A Delsarte–Yudin test of the roots of A₉ as a ground state of 1/(r² + 2) on S⁸

N = 90 classical particles lie on the unit sphere in ℝ⁹, and r is the chord between two. The energy E sums 1/(r² + 2) over all 4005 pairs, and E₀ is its minimum. The candidate is the roots of A₉, normalized.

Bounds are rounded outwards (lower ones down, upper ones up). Unlike other decimals, differences from a bound (also as percentages) use its printed value.

The Coxeter number is 10, so there are 9 × 10 roots. Each has its negative, 2 × 10 − 4 = 16 roots at 60°, as many at 120°, and the rest at 90°.

With t = x·y = 1 − r²/2, a pair has f(t) = 1/(4 − 2t). The zonal polynomials of S⁸ are P₁ = t, P₂ = (9t² − 1)/8, P₃ = (11t³ − 3t)/8, P₄ = (143t⁴ − 66t² + 3)/80, P₅ = (39t⁵ − 26t³ + 3t)/16, … Decimals are calculated from unrounded values, and then rounded.
t | partners n | f | P₂ | P₃ | P₄ | P₅
−1 | 1 | 1/6 | 1 | −1 | 1 | −1
−1/2 | 16 | 1/5 | 5/32 | 1/64 | −73/1280 | 17/512
0 | 56 | 1/4 | −1/8 | 0 | 3/80 | 0
1/2 | 16 | 1/3 | 5/32 | −1/64 | −73/1280 | −17/512
So E/N = ½ Σ n f = 227/20. The candidate's structure factors S_k = 1 + Σ n P_k are S₁ = 0, S₂ = 0, S₃ = 0, S₄ = 91/40, S₅ = 0, so it's a 3-design. Any configuration's S_k are sums of squares, and for h = Σ c_k P_k,
2E/N = 90c₀ − h(1) + Σ n (f − h) + Σ_(k≥1) c_k S_k.
A bound needs h ≤ f and c₁, c₂, … ≥ 0.

Interpolating f at its own −1, −1/2, −1/2, 0, 0, 1/2, 1/2 gives Newton coefficients 1/6, 1/15, 2/75, 1/75, 1/150, 1/225, 2/675, and h = 0.2574625 + (11533/85800) P₁ + (4957/78975) P₂ + (8/297) P₃ + (3472/328185) P₄ + (32/8775) P₅ + (128/149175) P₆. It proves E₀/N ≥ 11.3374, and misses the candidate by (c₄S₄ + c₆S₆)/2 ≈ 0.013.

In an ideal 4-design, the 89 partners would have Σt = −1, Σt² = 9, Σt³ = −1, Σt⁴ = 19/11. Radau quadrature puts them at −1 and the roots of 11t² − 1, that is at −1, −0.3015, 0.3015, with weights 1, 44, 44. Let h touch f nearby. The divided differences of f at −1, −1/3, −1/3, 1/3, 1/3 are
order 0: 1/6, 3/14, 3/14, 3/10, 3/10
order 1: 1/14, 9/98, 9/70, 9/50
order 2: 3/98, 27/490, 27/350
order 3: 9/490, 81/2450
order 4: 27/2450
Newton's products expand as
t + 1 = 1 + P₁
(t + 1)(t + 1/3) = 4/9 + (4/3) P₁ + (8/9) P₂
(t + 1)(t + 1/3)² = 8/27 + (104/99) P₁ + (40/27) P₂ + (8/11) P₃
(t + 1)(t + 1/3)²(t − 1/3) = 16/891 + (64/297) P₁ + (640/1053) P₂ + (32/33) P₃ + (80/143) P₄
So h = 10403/40425 + (3609/26950) P₁ + (584/9555) P₂ + (324/13475) P₃ + (216/35035) P₄. The slack f − h = (27/2450)(t + 1)(t + 1/3)²(t − 1/3)²/(2 − t) is nonnegative on [−1, 1). Hence E₀/N ≥ (90c₀ − h(1))/2 = (90 × 10403/40425 − 3547/7350)/2, and
11.3390 ≤ E₀/N ≤ 11.3500.

These bounds differ by 0.0110, which is 10% of the 0.107 saved over random positions. Of the slack, 3.1% comes from t = −1/2, 17.4% from t = 0, 15.5% from t = 1/2 and 64.0% from S₄. The candidate is not a ground state: numerical descent reaches a verified E/N ≤ 11.3398, which is below the candidate's E/N by 0.0102, or 93% of the gap. So 11.3390 ≤ E₀/N ≤ 11.3398.

Lower degrees give 11.06 (degree 1, contacts at −0.011), 11.257 (degree 2, contacts at −1, 0.091) and 11.335 (degree 3, contacts at −0.37, 0.27).